Intermediate Hamiltonians for a spiked oscillator

In the continuum in three dimensions, H = −∇² + V(r) (ħ = 1, mass ½), with V(r) = r² + 10/r^(3/2). Bound the lowest level E with ℓ = 0 and with ℓ = 1, by splitting off a solvable harmonic Hamiltonian H₀ and projecting the rest on N functions. Errors, in brackets, are relative to the kinetic energy.

Bounds are rounded outwards (lower ones down, upper ones up). Errors come from the printed numbers.

Write H = H₀ + W with W > 0. By Cauchy–Schwarz, W ≥ Σ|i⟩(B⁻¹)ᵢⱼ⟨j| for any N functions, where Bᵢⱼ = ⟨i|1/W|j⟩. Bazley takes H₀'s lowest eigenstates, so the levels are bounded below by those of an N×N matrix, but capped at the first level of H₀ that is left out. Ritz's upper bound uses ⟨i|W|j⟩ in place of B⁻¹. Integrals and eigenvalues are enclosed in interval arithmetic, and errors are measured from the middle of a validated node count's interval. The tables give that matrix's lowest eigenvalue, the cap, and the resulting bounds.

For ℓ = 0, 9.3241730 < E < 9.3241731, with a kinetic energy near 1.01, and the next level is between 13.123532 and 13.123533, with a kinetic energy near 2.94. The base potential r² leaves W = 10/r^(3/2). H₀'s levels begin 3, 7 and 11, and its first two reduced radial functions are r e^(−r²/2) and (1 − 2r²/3)r e^(−r²/2). In the first, ⟨1/W⟩ ≈ 0.1278457, whose inverse 7.82193 replaces ⟨W⟩ ≈ 13.8273. For N = 2, with normalized functions, B ≈ [[0.1278457, −0.07828919], [−0.07828919, 0.2397107]] and B⁻¹ ≈ [[9.77741, 3.19329], [3.19329, 5.21462]].
N | matrix's lowest | cap | lower | Ritz | lower, next level
1 | 10.822 | 7 | 7.00 (230%) | 16.83 (743%) | 7.00 (208%)
2 | 9.2904 | 11 | 9.290 (3.4%) | 9.420 (9.5%) | 11.00 (72%)
3 | 9.32125 | 15 | 9.3212 (0.29%) | 9.3271 (0.29%) | 13.053 (2.4%)
4 | 9.323495 | 19 | 9.32349 (0.068%) | 9.32462 (0.044%) | 13.1155 (0.27%)
6 | 9.3240842 | 27 | 9.324084 (0.0088%) | 9.324206 (0.0033%) | 13.12282 (0.024%)
The cap sets the lower bound on E at N = 1.

Lowering the base to r² − 6 makes W more nearly constant, but lowers the caps. In its lowest state, ⟨1/W⟩ ≈ 0.0661045, whose inverse 15.1276 replaces ⟨W⟩ ≈ 19.8273. For N = 2, with normalized functions, B ≈ [[0.0661045, −0.0222141], [−0.0222141, 0.0864186]] and B⁻¹ ≈ [[16.5579, 4.25623], [4.25623, 12.6657]].
N | matrix's lowest | cap | lower | Ritz | lower, next level
1 | 12.128 | 1 | 1.00 (824%) | 16.83 (743%) | 1.0 (412%)
2 | 9.3552 | 5 | 5.00 (428%) | 9.420 (9.5%) | 5.00 (276%)
3 | 9.3240852 | 9 | 9.00 (32%) | 9.3271 (0.29%) | 9.00 (140%)
4 | 9.324031 | 13 | 9.32403 (0.014%) | 9.32462 (0.044%) | 13.00 (4.2%)
6 | 9.3241428 | 21 | 9.324142 (0.0031%) | 9.324206 (0.0033%) | 13.12333 (0.0069%)
The cap sets the lower bound on E at N = 1, 2 and 3.
The lowered base gives the better lower bound on E at N = 4 and 6.

For ℓ = 1, 9.9403425 < E < 9.9403426, with a kinetic energy near 1.60, and the next level is between 13.771746 and 13.771747, with a kinetic energy near 3.56. With the base r², H₀'s levels begin 5, 9 and 13, and its first two reduced radial functions are r²e^(−r²/2) and (1 − 2r²/5)r²e^(−r²/2). In the first, ⟨1/W⟩ ≈ 0.1917686, whose inverse 5.21462 replaces ⟨W⟩ ≈ 6.91367. For N = 2, with normalized functions, B ≈ [[0.1917686, −0.09096382], [−0.09096382, 0.2924471]] and B⁻¹ ≈ [[6.11715, 1.90270], [1.90270, 4.01124]].
N | matrix's lowest | cap | lower | Ritz | lower, next level
1 | 10.215 | 9 | 9.00 (59%) | 11.92 (124%) | 9.00 (134%)
2 | 9.93883 | 13 | 9.9388 (0.096%) | 9.9417 (0.085%) | 13.00 (22%)
3 | 9.940219 | 17 | 9.94021 (0.0083%) | 9.94050 (0.0098%) | 13.7694 (0.066%)
4 | 9.940224 | 21 | 9.94022 (0.0077%) | 9.94049 (0.0092%) | 13.77121 (0.015%)
6 | 9.9402507 | 29 | 9.940250 (0.0058%) | 9.940420 (0.0048%) | 13.77127 (0.013%)
The cap sets the lower bound on E at N = 1.

Lowering the base to r² − 6 makes W more nearly constant, but lowers the caps. In its lowest state, ⟨1/W⟩ ≈ 0.0842422, whose inverse 11.8705 replaces ⟨W⟩ ≈ 12.9137. For N = 2, with normalized functions, B ≈ [[0.084242176, −0.018583402], [−0.018583402, 0.095845088]] and B⁻¹ ≈ [[12.400941, 2.4044182], [2.4044182, 10.899695]].
N | matrix's lowest | cap | lower | Ritz | lower, next level
1 | 10.871 | 3 | 3.00 (434%) | 11.92 (124%) | 3.0 (303%)
2 | 9.940674 | 7 | 7.00 (184%) | 9.9417 (0.085%) | 7.00 (190%)
3 | 9.9402782 | 11 | 9.940278 (0.0040%) | 9.94050 (0.0098%) | 11.00 (78%)
4 | 9.9402782 | 15 | 9.940278 (0.0040%) | 9.94049 (0.0092%) | 13.77146 (0.0080%)
6 | 9.9402901 | 23 | 9.940290 (0.0033%) | 9.940420 (0.0048%) | 13.77149 (0.0072%)
The cap sets the lower bound on E at N = 1 and 2.
The lowered base gives the better lower bound on E at N = 3, 4 and 6.